An electron around a charged core in a ring with a magnetic field and Robin walls: local-energy bounds

In effective atomic units, H = ½(−i∇ + A)² − 1/r acts in the 2D continuum region 2 < r < 6, with ∂ψ/∂r = 0 at r = 2 and ∂ψ/∂r = −½ψ at r = 6. The vector potential A_φ = 0.05r describes a uniform field B = 0.1. States go as e^(imφ). Bound E, the lowest level with m = −2, from both sides. Levels are counted within that sector.

Bounds, including intermediate ones, are rounded outwards (lower ones down, upper ones up). Gaps and shortfalls come from the printed numbers.

Here ½(m/r + A_φ)² = 2/r² − 0.1 + 0.00125r². Since −1/r − 0.1 + 0.00125r² ≥ −0.595, and the lowest level without it is at least 0.2073, E ≥ −0.3877.

Put r = 2 + 4x and write the radial function as f(x). On 0 < x < 1,
  Hf = [−(25 + 100x + 100x²)f″ − (50 + 100x)f′ − (76 + 1088x + 224x² − 128x³ − 64x⁴)f]/(800 + 3200x + 3200x²).
The boundary conditions are f′(0) = 0 and f′(1) = −2f(1). If f > 0 inside, E lies between the extremes of the local energy e = Hf/f (Barta).

Degree 2 allows:
  f = 2 − x²,
  f′ = −2x,
  f″ = −2,
  e = (−51 − 938x + 14x² + 672x³ + 176x⁴ − 64x⁵ − 32x⁶)/(800 + 3200x + 2800x² − 1600x³ − 1600x⁴).
Expand both polynomials in x^j(1 − x)^(6 − j):
j | numerator | denominator | ratio
0 | −51 | 800 | −0.064
1 | −1244 | 8000 | −0.156
2 | −5441 | 30800 | −0.177
3 | −9672 | 57600 | −0.168
4 | −7869 | 54400 | −0.145
5 | −2636 | 24000 | −0.110
6 | −223 | 3600 | −0.062
The denominators are positive, so f has no other zero and e is a weighted mean of the ratios. Rows 2 and 6, rounded outwards, prove −0.177 ≤ E ≤ −0.061.

Degree 8 does better:
  f = 11 + 6x² − 53x³ + 99x⁴ − 111x⁵ + 82x⁶ − 36x⁷ + 7x⁸,
  f′ = 12x − 159x² + 396x³ − 555x⁴ + 492x⁵ − 252x⁶ + 56x⁷,
  f″ = 12 − 318x + 1188x² − 2220x³ + 2460x⁴ − 1512x⁵ + 392x⁶,
  e = (−568 − 2909x + 2365x² − 18246x³ + 39675x⁴ − 20968x⁵ − 27620x⁶ + 41032x⁷ − 16202x⁸ + 1920x⁹ − 464x¹⁰ − 704x¹¹ + 224x¹²)/(4400 + 17600x + 20000x² − 11600x³ − 35600x⁴ + 29200x⁵ + 13600x⁶ − 60800x⁷ + 76400x⁸ − 46400x⁹ + 11200x¹⁰).
Expand both polynomials in x^j(1 − x)^(12 − j):
j | numerator | denominator | ratio
0 | −568 | 4400 | −0.12909
1 | −9725 | 70400 | −0.13814
2 | −67122 | 504000 | −0.13318
3 | −279551 | 2124400 | −0.13159
4 | −779259 | 5842000 | −0.13339
5 | −1486450 | 11019600 | −0.13489
6 | −1968300 | 14643600 | −0.13441
7 | −1840046 | 13834800 | −0.13300
8 | −1225448 | 9230800 | −0.13276
9 | −570857 | 4249200 | −0.13434
10 | −173238 | 1283600 | −0.13496
11 | −29995 | 228000 | −0.13156
12 | −2465 | 18000 | −0.13694
Rows 1 and 0 prove −0.13814 ≤ E ≤ −0.12909.

The next level in the sector is Δ ≈ 0.400 higher. Polynomials fitted to flatten e about a numerical solution's energy, checked exactly, give:
degree | lower | upper | gap/Δ | seconds
4 | −0.157 | −0.098 | 0.15 | 0.009
6 | −0.1377 | −0.1291 | 0.022 | 0.01
8 | −0.1343 | −0.1330 | 0.0033 | 0.01
10 | −0.13376 | −0.13361 | 3.8e-4 | 0.02
13 | −0.1336921 | −0.1336867 | 1.4e-5 | 0.03
16 | −0.13368952 | −0.13368933 | 4.8e-7 | 0.03

At E ≈ −0.1337 the eigenfunction's series begins 1 + 0.619x² − 5.64x³ + 14.0x⁴ − 30.0x⁵, and f/11 begins 1 + 0.545x² − 4.82x³ + 9x⁴ − 10.1x⁵. The printed f of degree 8 has ⟨r⟩ ≈ 3.872, against 3.873 for the eigenfunction (both uncertified). Its bounds are 0.023 Δ apart, while its mean energy is only 6.4e-7 Δ above E (from unrounded values). The comparison bound falls short of the best upper bound by 0.64 Δ (potential's minimum).

Local-energy bounds on the same level as the outer wall moves:
outer wall's r | lower | upper
4.8 | −0.10489 | −0.10488
5.6 | −0.12697 | −0.12696
6 | −0.13369 | −0.13368
7.2 | −0.14458 | −0.14457